Second-order bounds on the dipole moment μ_z of HNS

HNS lies in the yz plane, with z pointing from N to S and H on the +y side. It has N–H = 1.04 Å, N–S = 1.58 Å and ∠HNS = 109°. Ĥ is the Coulomb Hamiltonian of 12 electrons (12 more are frozen) in 9 orbitals: 6a′² 7a′² 8a′² 9a′² 2a″² 10a′² of Hartree–Fock (RHF) in cc-pVDZ, and the 3 virtual combinations closest to the STO-3G space. Its rounded integrals define a finite-basis problem, not the continuum one. Energies are in Eh, with totals counted from E(RHF) = −452.482 Eh. The Fock levels are 6a′ −1.221 (60% on N), 7a′ −0.855 (54% on S), 8a′ −0.630 (49% on N), 9a′ −0.531 (61% on N), 2a″ −0.464 (51% on S), 10a′ −0.348 (80% on S), 3a″ 0.095 (51% on N), 11a′ 0.449 (54% on S) and 12a′ 0.550 (52% on H). Percentages are uncertified weights of orbitals on atoms and, below, of vectors in excitations i → a of the RHF determinant (only the largest are listed).

ψ is the lowest of 1316 ¹A′ states (in Cs), and A is the dipole moment μ_z, Σqz over all charges q, about the centre of nuclear charge (in D). Operators are projected on these states. Enclose ⟨A⟩ in ψ with a width quadratic in the error of the trial states φ: configuration interaction truncated by excitation rank. A sharp floor under the second level may be used. Bounds are rounded outwards. Widths are taken from the printed bounds; other table entries, intermediate steps and diagnostics use unrounded values.

As exceptions, shares of the width and ratios quoted in the text come from the printed numbers. The bound s on the sine of φ's angle to ψ is rounded up.

The one-electron matrix of A has the rounded eigenvalues −5.23, −2.81, −2.29, −0.6, 3.34, 4.78, 4.86, 6.71, 6.98, and the frozen electrons add −15.99. Filling the unrounded ones from either end with 6 pairs gives A₋ = −21.7 ≤ A ≤ A₊ = 36.2. The second ¹A′ level (72% 10a′² → 3a″²), rounded down, is β = 0.116. A verified Cholesky factorization of Ĥ − β plus a rank-one term proves that only ψ lies below it (this step needs the whole matrix, and is not timed below). Let E and a be the means in φ, r = (Ĥ − E)φ, σ = ‖r‖ and f = (A − a)φ. By Temple and Eckart, the sine of φ's angle to ψ is at most s = σ/√(σ² + (β − E)²).

For x ⊥ φ, subtracting [Ĥ, |x⟩⟨φ| − |φ⟩⟨x|] from A leaves ⟨A⟩ unchanged since ψ is an eigenstate (the hypervirial theorem). In φ, the mean becomes a′ = a − 2⟨r, x⟩ and the spread ρ = ‖f − Kx‖, where K is Ĥ − E projected off φ. Splitting ψ along and across φ then puts ⟨A⟩ between a′ ∓ 2sρ + s²(A∓ − a′ ∓ 2σ‖x‖), and solving Kx ≈ f removes the term linear in s.

CISDTQ has E = −0.1061 and σ = 0.01957, so s = 0.01957/√(0.01957² + 0.2221²) ≈ 0.0878. It has a = 0.167, ‖f‖ = 5.478 and ⟨r, f⟩ = 6.71×10⁻⁵. On f, K has mean 0.68414 and root mean square 0.71064, so the best multiple is x = (0.68414/0.71064²) f = 1.35 f, with ρ = 5.478×√(1 − (0.68414/0.71064)²) ≈ 1.48. With x minimizing ρ among m vectors f, Kf, …:
m | ms | ρ | ‖x‖ | a′ | 2sρ | lower | upper
0 | – | 5.48 | 0 | 0.167 | 0.962 | −1.0 | 1.5
1 | 8 | 1.48 | 7.42 | 0.167 | 0.260 | −0.27 | 0.71
2 | 21 | 1.02 | 8.06 | 0.166 | 0.179 | −0.19 | 0.63
4 | 38 | 0.456 | 8.90 | 0.167 | 0.0800 | −0.09 | 0.53
8 | 58 | 0.0604 | 9.32 | 0.167 | 0.0106 | −0.02 | 0.46
16 | 86 | 0.00120 | 9.33 | 0.167 | 0.000211 | −0.01 | 0.45
32 | 130 | 1.03×10⁻⁶ | 9.33 | 0.167 | 1.81×10⁻⁷ | −0.01 | 0.45

At m = 8 the bounds are 0.167 − 0.0106 − 0.00771×(21.87 + 0.36) and 0.167 + 0.0106 + 0.00771×(36.03 + 0.36). The two terms in ρ are then 4.4% of the width, against 77% at m = 0. The last x is 64% 2a″ → 3a″, 11% 9a′ → 11a′ and 5.6% 8a′ → 11a′, and its largest contributions to a′ − a are −0.00025 (8a′ 9a′² 2a″² → 3a″² 11a′² 12a′), −0.00020 (8a′² 9a′ 2a″² → 3a″² 11a′ 12a′²) and −0.00016 (7a′ 8a′ 9a′ 2a″² → 3a″² 11a′ 12a′²).

Diagonalization gives 0.17, from which these errors are counted. Each row uses the first m within 15% of its best width, and the last column divides its width by 0.109, the distance from RHF's 0.058 to the uncertified true 0.167 (A₋ or A₊ marks a bound no better than that):
φ | dimension | σ | s | error of a | of the last a′ | width at m = 0 | m used | lower | upper | relative width
RHF | 1 | 0.405 | 0.962 | −0.11 | 0.18 | 58 | 0 | A₋ | A₊ | 530
CISD | 106 | 0.128 | 0.509 | −0.015 | 0.0035 | 28 | 2 | −8 | 12 | 180
CISDT | 396 | 0.118 | 0.479 | −0.0019 | 0.0022 | 25 | 4 | −6 | 10 | 150
CISDTQ | 891 | 0.0196 | 0.0878 | 0.00020 | 2.6×10⁻⁵ | 2.5 | 8 | −0.02 | 0.46 | 4.4
CISDTQ5 | 1216 | 0.0153 | 0.0686 | 0.00014 | 1.3×10⁻⁵ | 1.8 | 8 | 0.05 | 0.35 | 2.8

For RHF the commutator gains less than 15%. From CISD to CISDTQ5, s falls 7.4-fold, the plain width 16-fold and the corrected one 67-fold. ⟨A⟩ is positive, as CISDTQ5 is the first to prove. Of the uncertified shift, 0.109, changes of occupation (chiefly 9a′ −0.020, 2a″ −0.098, 3a″ +0.107, 11a′ +0.034 and 12a′ +0.028) supply 0.071. The other 0.038 is off-diagonal, A_pq times the density matrix, with its largest terms from 2a″–3a″ (2×3.53×0.0241 ≈ 0.17), 9a′–11a′ (2×2.52×(−0.0168) ≈ −0.085) and 7a′–8a′ (2×3.06×(−0.00814) ≈ −0.050).

Changing ∠HNS from 109°, with new orbitals, CISDTQ5 gives:
∠HNS | RHF | range | s | m | ρ | a′ | lower | upper
90° | 0.38 | [−20.1, 34.4] | 0.069 | 8 | 0.049 | 0.44 | 0.33 | 0.61
120° | −0.18 | [−22.5, 37.2] | 0.072 | 8 | 0.055 | −0.03 | −0.16 | 0.18
140° | −0.71 | [−24, 38.7] | 0.083 | 8 | 0.056 | −0.45 | −0.63 | −0.17
160° | −1.25 | [−24.9, 39.7] | 0.098 | 8 | 0.061 | −0.93 | −1.18 | −0.53

So ⟨A⟩ has opposite signs at 109° and 140°.